Is there a complete gap above band 2 of a base-centred orthorhombic lattice with space group Cmce?

An atom in the infinite continuum has H = −∇² + V with

V = −6 cos x cos y cos z + 2.5 sin 2y sin z.

The coordinates are the phases bᵢ·r of the conventional cell's reciprocal basis, so ∇² = ∂x² + 1.5∂y² + 2∂z², with energies in units of ħ²b₁²/2m. Reciprocal vectors G = (h, j, l) have integer entries with h + j even, and |G|² = h² + 1.5j² + 2l². Bound Δ = min E₃(k) − max E₂(k), over the whole Brillouin zone of the primitive cell.

Bounds are rounded outwards (lower ones down, upper ones up), and squared distances are rounded up. Percentages and bounds on Δ come from the printed numbers, unless marked “before rounding” or “by slope”.

Term by term V ≥ −(6×1 + 2.5×1) = −8.5, and subdividing the cell proves V ≥ v = −6.01. Treated as separate oscillators (uncertified), the wells give Δ ≈ 1.9.

well at (in units of π) | per primitive cell | V | curvatures κ | quanta √(2κ) | lowest level
(0, 0, 0) | 2 | −6.00 | 1.71, 6.00, 19.3 | 1.85, 3.46, 6.21 | −0.24

Symmetry and time reversal leave 1/8 of the zone, a polyhedron with corners Γ = (0, 0, 0), (0, 0, 1/2), (1, 0, 0), (1, 1/6, 0), (0, 5/6, 0), (1, 0, 1/2), (1, 1/6, 1/2) and (0, 5/6, 1/2), where |k|² ≤ 37/24. Plane waves up to a cutoff give upper bounds. On the rest H(k) ≥ d(G) = (|G| − |k|max)² − 6.01. If every d exceeds 1.6, subtracting Σ V|G⟩⟨G|V/(d − 1.6) over them (Schur) gives a lower matrix, whose levels below 1.6 are lower bounds at every k. Where a coarse search puts the edges, the two matrices give:

G² up to | waves | least d | E₂ at Γ | E₃ at (1, 0, 0)
8 | 29 | (√10 − 1.242)² − 6.01 ≈ −2.3 | ≤ −0.27, no lower bound | ≤ 0.78, no lower bound
14.5 | 73 | (√16 − 1.242)² − 6.01 ≈ 1.597 | ≤ −0.51, no lower bound | ≤ 0.48, no lower bound
24.5 | 159 | (√26 − 1.242)² − 6.01 ≈ 8.9 | [−0.5591, −0.5538] | [0.4500, 0.4570]
36 | 267 | (√38 − 1.242)² − 6.01 ≈ 18.2 | [−0.55591, −0.55562] | [0.45391, 0.45404]

With 267 waves, the symmetry points and corners (not all listed) show that Δ ≤ 0.46 + 0.56 = 1.02:

k | levels for V = 0 | lower bands, roughly | E₂ | E₃
Γ | 0, 2 (×2) | −1.2 | [−0.56, −0.55] | [1.24, 1.25]
(0, 0, 1/2) | 1/2 (×2), 3 (×8) | −0.9 | [−0.93, −0.92] | [1.46, 1.47]
(1/2, 1/2, 0) | 5/8 (×2), 21/8 (×6) | −0.9 | [−0.86, −0.85] | [1.11, 1.12]
(1, 0, 0) | 1 (×2), 3/2 (×2) | −0.8 | [−0.67, −0.66] | [0.45, 0.46]
(1/2, 1/2, 1/2) | 9/8 (×4) | −0.8 | [−0.82, −0.81] | [0.81, 0.82]

In between, use that H(k) − |k|² is affine in k. Cut the domain into six cells and freeze the two lowest states of each centre. Their top Ritz value is at least E₂ and convex in k, so the corners prove E₂ ≤ 0.08:

corners | top Ritz value there
Γ, (0, 0, 1/2), (1, 0, 1/2), (1, 1/6, 1/2) | −0.05, −0.62, −0.32, −0.29
Γ, (0, 0, 1/2), (1, 1/6, 1/2), (0, 5/6, 1/2) | −0.08, −0.70, −0.12, −0.15
Γ, (1, 0, 0), (1, 0, 1/2), (1, 1/6, 1/2) | 0.08, −0.43, −0.45, −0.42
Γ, (1, 0, 0), (1, 1/6, 0), (1, 1/6, 1/2) | 0.05, −0.55, −0.59, −0.30
Γ, (1, 1/6, 0), (0, 5/6, 0), (0, 5/6, 1/2) | −0.02, −0.12, −0.48, −0.14
Γ, (1, 1/6, 0), (1, 1/6, 1/2), (0, 5/6, 1/2) | 0.01, −0.31, −0.24, −0.06

For E₃, cut the domain afresh, and in each cell add to the lower matrix a large multiple of the projector on the centre's two lowest states. That has rank two, so the least eigenvalue μ is still at most E₃. For any point c, μ − |k − c|² is concave in k, so its least value at the corners bounds the whole cell. With rounded entries this gives E₃ ≥ −0.21:

corners | μ there | c | squared distance to c | least difference
Γ, (0, 0, 1/2), (1, 0, 1/2), (1, 1/6, 1/2) | 0.91, 1.33, 0.57, 0.57 | (0.61, 0.08, 0.31) | 0.58, 0.46, 0.24, 0.24 | 0.33
Γ, (0, 0, 1/2), (1, 1/6, 1/2), (0, 5/6, 1/2) | 0.90, 1.35, 0.44, 0.70 | (0.49, 0.36, 0.42) | 0.79, 0.45, 0.33, 0.59 | 0.11
Γ, (1, 0, 0), (1, 0, 1/2), (1, 1/6, 1/2) | 0.95, 0.34, 0.74, 0.74 | (0.8, 0.02, 0.07) | 0.66, 0.06, 0.42, 0.45 | 0.28
Γ, (1, 0, 0), (1, 1/6, 0), (1, 1/6, 1/2) | 0.99, 0.33, 0.37, 0.69 | (0.83, 0.03, 0.08) | 0.71, 0.05, 0.07, 0.41 | 0.28
Γ, (1, 1/6, 0), (0, 5/6, 0), (0, 5/6, 1/2) | 1.06, 0.13, 0.40, 0.64 | (0.58, 0.45, 0.13) | 0.68, 0.34, 0.60, 0.84 | −0.21
Γ, (1, 1/6, 0), (1, 1/6, 1/2), (0, 5/6, 1/2) | 0.95, 0.23, 0.56, 0.59 | (0.58, 0.44, 0.21) | 0.72, 0.38, 0.46, 0.74 | −0.15

Conversely, E₂ ≥ −0.55591 at Γ and E₃ ≤ 0.45404 at (1, 0, 0), so Δ ≤ 1.00995. The slack is the distance to that, as a share of its size. Now bisect the worst cell repeatedly, each half keeping its parent's bound if that is better. Here the corner values and distances aren't rounded. For comparison, the last column uses only that √(E + 6.01) has slope at most 1 in k, with at least as many cells.

cells | max E₂ ≤ | min E₃ ≥ | Δ ≥ | slack | time | Δ ≥, by slope
6 + 6 | 0.08 | −0.20 | −0.28 | 128% | 0.3 s | −7.24
8 + 8 | 0.01 | −0.15 | −0.16 | 116% | 0.5 s | −6.69
40 + 40 | −0.30 | 0.37 | 0.67 | 34% | 3.2 s | −3.22
200 + 200 | −0.544 | 0.453 | 0.997 | 1.3% | 16 s | −1.24
800 + 200 | −0.5556 | 0.4533 | 1.0089 | 0.10% | 26 s | −0.22

So 1.0089 ≤ Δ ≤ 1.00995, and the gap is complete. Before rounding, the cutoff's uncertainty in the two levels behind the upper bound makes up 40% of this interval. The cells that could still hold the edges are too spread out to locate them. The oscillator estimate is about 1.9 times the gap.

The same proof at other depths gives:

V scaled by | max E₂ | min E₃ | Δ
0.25 | [1.62, 1.64] | [0.98, 1.00] | [−0.66, −0.62]
0.5 | [0.98, 0.99] | [0.85, 0.87] | [−0.14, −0.11]
0.75 | [0.24, 0.26] | [0.69, 0.70] | [0.43, 0.46]
1 | [−0.55591, −0.5556] | [0.4533, 0.45404] | [1.0089, 1.00995]

The gap opens between 0.5 and 0.75 times this depth.